Anticommutation bounds for the Kitaev–Heisenberg model on a triangle of triangles

With Pauli matrices X, Y, Z on 9 sites, H is the sum of
4XᵢXⱼ + YᵢYⱼ + ZᵢZⱼ on i–j = 1–9, 2–3, 4–6, 7–8
XᵢXⱼ + 4YᵢYⱼ + ZᵢZⱼ on i–j = 1–2, 3–4, 5–6, 7–9
XᵢXⱼ + YᵢYⱼ + 4ZᵢZⱼ on i–j = 1–3, 4–5, 6–7, 8–9
Bound its lowest eigenvalue E₀.

Bounds, including those on the stars' eigenvalues, are rounded outwards (lower ones down, upper ones up). Percentages come from the printed bounds.

The 36 terms alone give E₀ ≥ −12×4 − 24×1 = −72. If strings P anticommute in pairs, (Σ cP)² = Σ c². Split H into such groups, and add up their minima:
  4X₁X₉ + 4Z₈Z₉ ≥ −√32
  Y₁Y₉ + Z₇Z₉ + X₈X₉ ≥ −√3
  Z₁Z₉ + X₁X₂ ≥ −√2
  4X₂X₃ + 4Y₁Y₂ + 4Z₁Z₃ ≥ −√48
  Y₂Y₃ + Z₁Z₂ + X₁X₃ ≥ −√3
  Z₂Z₃ + X₃X₄ + Y₁Y₃ ≥ −√3
  4X₄X₆ + 4Y₃Y₄ + 4Z₄Z₅ ≥ −√48
  Y₄Y₆ + Z₃Z₄ + X₄X₅ ≥ −√3
  Z₄Z₆ + 4Y₅Y₆ + X₆X₇ ≥ −√18
  4X₇X₈ + 4Y₇Y₉ + 4Z₆Z₇ ≥ −√48
  Y₇Y₈ ≥ −1
  Z₇Z₈ + X₇X₉ + Y₈Y₉ ≥ −√3
  X₅X₆ + Y₄Y₅ ≥ −√2
  Z₅Z₆ + Y₆Y₇ ≥ −√2
So E₀ ≥ −√32 − 5×√3 − 3×√2 − 3×√48 − √18 − 1 ≥ −44.587.

Halving some terms between two groups does better:
  2X₁X₉ + 2Y₁Y₂ + 2Z₁Z₃ ≥ −√12
  2X₁X₉ + 2Y₇Y₉ + 2Z₈Z₉ ≥ −√12
  Y₁Y₉ + Z₇Z₉ + X₈X₉ ≥ −√3
  Z₁Z₉ + 2Y₁Y₂ + 0.5X₁X₃ ≥ −√5.25
  4X₂X₃ + 4Y₃Y₄ + 2Z₁Z₃ ≥ −6
  Y₂Y₃ + Z₁Z₂ + 0.5X₁X₃ ≥ −1.5
  Z₂Z₃ + X₁X₂ + Y₁Y₃ ≥ −√3
  4X₄X₆ + 4Y₅Y₆ + 4Z₄Z₅ ≥ −√48
  0.5Y₄Y₆ + Z₃Z₄ + X₄X₅ ≥ −1.5
  0.5Y₄Y₆ + Z₅Z₆ + X₆X₇ ≥ −1.5
  0.5Z₄Z₆ + X₃X₄ + Y₄Y₅ ≥ −1.5
  0.5Z₄Z₆ + X₅X₆ + Y₆Y₇ ≥ −1.5
  4X₇X₈ + 2Y₇Y₉ + 4Z₆Z₇ ≥ −6
  Y₇Y₈ + 0.5X₇X₉ + 2Z₈Z₉ ≥ −√5.25
  Z₇Z₈ + 0.5X₇X₉ + Y₈Y₉ ≥ −1.5
So E₀ ≥ −2×√12 − 2×√3 − 2×√5.25 − 2×6 − 6×1.5 − √48 ≥ −42.904.

Or split H into stars, each with half of each of one site's bonds. Their lowest eigenvalues are at least −5.063 for {1,3,4,6,7,9} and −4.071 for {2,5,8}, so E₀ ≥ −42.591.

From above, take a stabilizer state with X₂X₃ = Y₂Y₃ = X₄X₅ = Y₄Y₅ = X₆X₇ = Y₆Y₇ = X₈X₉ = Y₈Y₉ = −1. Then Z₂Z₃ = −X₂X₃·Y₂Y₃ = −1, Z₄Z₅ = −X₄X₅·Y₄Y₅ = −1, Z₆Z₇ = −X₆X₇·Y₆Y₇ = −1 and Z₈Z₉ = −X₈X₉·Y₈Y₉ = −1. The other 24 terms average 0, as each anticommutes with one of these (X₁X₉ with Y₈Y₉, Y₁Y₉ with X₈X₉, Z₁Z₉ with X₈X₉, X₄X₆ with Y₄Y₅, Y₄Y₆ with X₄X₅, Z₄Z₆ with X₄X₅, X₇X₈ with Y₆Y₇, Y₇Y₈ with X₆X₇, …). So E₀ ≤ −4×4 − 8×1 = −24.

Diagonalization certifies −31.06065 ≤ E₀ ≤ −31.06064. Relative to that upper bound, the groups are 38% off, the stars 37% and the stabilizer state 23%. A moment bound minimizes ⟨H⟩ requiring only ⟨O†O⟩ ≥ 0, for O in the span of 1 and:
  the 27 single Paulis (108 moments after symmetry): E₀ ≥ −55.126, 77% off
  the 36 terms, knowing only which anticommute (Lovász): E₀ ≥ −42.001, 35% off
  the terms, with their true products (477 moments): E₀ ≥ −34.470, 11% off
  + all strings on a site or bond (1053 moments, 0.4 s): E₀ ≥ −33.430, 7.6% off
  + products of touching terms (3552 moments, 9 s): E₀ ≥ −31.706, 2.1% off

Uncertified means of each type of term:
term | Lovász | last relaxation | a ground state
XX on 1–9, 2–3, 4–6, … | −0.584 | −0.508 | −0.500
YY on 1–9, 2–3, 4–6, … | −0.584 | −0.306 | −0.294
ZZ on 1–9, 2–3, 4–6, … | −0.584 | −0.305 | −0.295
XX on 1–2, 3–4, 5–6, … | −0.584 | −0.306 | −0.289
YY on 1–2, 3–4, 5–6, … | −0.584 | −0.508 | −0.499
ZZ on 1–2, 3–4, 5–6, … | −0.584 | −0.305 | −0.289
XX on 1–3, 4–5, 6–7, … | −0.584 | −0.305 | −0.298
YY on 1–3, 4–5, 6–7, … | −0.584 | −0.305 | −0.297
ZZ on 1–3, 4–5, 6–7, … | −0.584 | −0.508 | −0.502